Bounds on the energy of partial flattening of AsH₄⁺

AsH₄⁺ has two equal AsH₂ wedges of angle ∠HAsH, one opening towards +z in the xz plane and one towards −z in the yz plane. The geometries, and the symmetries whose lowest states are wanted, are (each labelled in its own group):
∠HAsH | As–H | state | configuration
109.5° | 1.50 Å | ¹A₁ in C₂v | 8a₁² 4b₁² 4b₂² 9a₁²
130° | 1.50 Å | ¹A₁ in C₂v | 8a₁² 4b₁² 4b₂² 9a₁²
150° | 1.52 Å | ¹A₁ in C₂v | 8a₁² 4b₁² 4b₂² 9a₁²

At each geometry Ĥ is the Coulomb Hamiltonian of 8 electrons (28 more are frozen) in 8 orbitals: the highest occupied orbitals of restricted Hartree–Fock in cc-pVDZ, and the virtual combinations that complete the STO-3G space by largest overlap. Its rounded integrals define a finite-basis problem, not the continuum one. Bound the energy differences, in mEh, from k Lanczos steps on each Hartree–Fock (HF) determinant. Bounds are rounded outwards. Widths are taken from the printed bounds; other table entries, intermediate steps and diagnostics use unrounded values.

As exceptions, Ritz differences, bounds on differences and percentages based on them come from bounds that are already rounded. The percentage after “at least” is rounded down.

Count each spectrum from its own HF energy (−2236.203 Eh at 109.5°), so that the first Lanczos element is a₁ = 0. Later diagonal elements are a_k, and off-diagonal ones b_k. β is the second level rounded down, proved by an untimed Cholesky factorization of the whole matrix with its lowest state lifted. Percentages are the largest uncertified weights of excitations.
∠HAsH | HF energy | states | second level | β | largest part of b₁² | b₁ | a₂ | b₂
109.5° | 0 | 492 | 70% 9a₁ → 10a₁ | 509 | 8.6% 4b₂² → 5b₂² | 272.52 | 1284.60 | 470.90
130° | 22.2307 | 492 | 87% 9a₁ → 10a₁ | 387 | 7.9% 8a₁ 9a₁ → 10a₁ 11a₁ | 275.27 | 1272.17 | 489.89
150° | 83.61595 | 492 | 89% 9a₁ → 10a₁ | 229 | 8.5% 8a₁ 9a₁ → 10a₁ 11a₁ | 281.98 | 1215.33 | 527.38

The lowest Ritz value U is an upper bound, and Temple's U − σ²/(β − U) a lower one. Lehmann's, the best from the same moments, is the lowest level after adding the diagonal element that makes β an eigenvalue. Take k = 2. At 109.5°, U = 1284.60/2 − √(1284.60²/4 + 272.52²) ≈ −55.42, with the residual σ = 470.90×55.42/√(272.52² + 55.42²) = 93.84, so Temple gives −55.42 − 93.84²/564.42 ≈ −71.1. Lehmann's extra element is 509 + 470.90²/(1284.60 − 509 + 272.52²/509) = 749.6, which gives −68.7. At 150°, U = 1215.33/2 − √(1215.33²/4 + 281.98²) ≈ −62.24, with the residual σ = 527.38×62.24/√(281.98² + 62.24²) = 113.67, so Temple gives −62.24 − 113.67²/291.24 ≈ −107. Lehmann's extra element is 229 + 527.38²/(1215.33 − 229 + 281.98²/229) = 437.6, which gives −99.8.

To enclose the difference between 150° and 109.5° (uncertified, 72.58), start from that of the HF energies, add a bound on the first one's correlation energy, and subtract the opposite bound on the second's. The correlation energies shown use Lehmann's bound:
k | ms | correlation, 109.5° | correlation, 150° | Ritz difference (no bound) | Temple | Lehmann | width/difference
1 | 1 | [−146.0, 0] | [−347.3, 0] | 83.6 | [−263.7, 229.7] | [−263.7, 229.7] | 6.8
2 | 2 | [−68.7, −55.4] | [−99.8, −62.2] | 76.8 | [32.4, 92.6] | [39.2, 90.2] | 0.70
3 | 2 | [−61.0, −59.6] | [−75.8, −69.2] | 74.02 | [65.7, 75.8] | [67.4, 75.5] | 0.11
4 | 3 | [−60.17, −59.99] | [−72.1, −70.4] | 73.21 | [70.80, 73.43] | [71.50, 73.39] | 0.026
6 | 4 | [−60.057, −60.049] | [−71.19, −70.98] | 72.68 | [72.264, 72.695] | [72.474, 72.693] | 0.0030
8 | 5 | [−60.053, −60.052] | [−71.097, −71.070] | 72.60 | [72.538, 72.600] | [72.570, 72.599] | 0.00040

Against the uncertified −60.053 and −71.09, the printed upper bounds at k = 4 are off by 0.063 and 0.69, which cancel to 0.627 in their difference. In the enclosure they add, along with Lehmann's 0.117 and 1.01, to 1.88 before its own rounding. The first row to prove that 150° lies above 109.5° is k = 2. Correlation within this space lowers the difference by at least 13%.

∠HAsH | largest weights (uncertified) | correlation, k = 8 | above 109.5° | kJ/mol | CCSD(T), kJ/mol
109.5° | 95% RHF | [−60.053, −60.052] | 0 | 0 | 0
130° | 95% RHF | [−62.561, −62.558] | [19.721, 19.726] | [51.77, 51.80] | 51.1
150° | 93% RHF | [−71.097, −71.070] | [72.570, 72.599] | [190.53, 190.61] | 190.9

No other symmetry of the same spin in this space falls below these bounds. So in this model any path from 109.5° through the 150° geometry climbs at least 190.53 kJ/mol; other paths are not bounded. The last column, uncertified, correlates the valence electrons in all of cc-pVDZ. It agrees to 1% for 150°.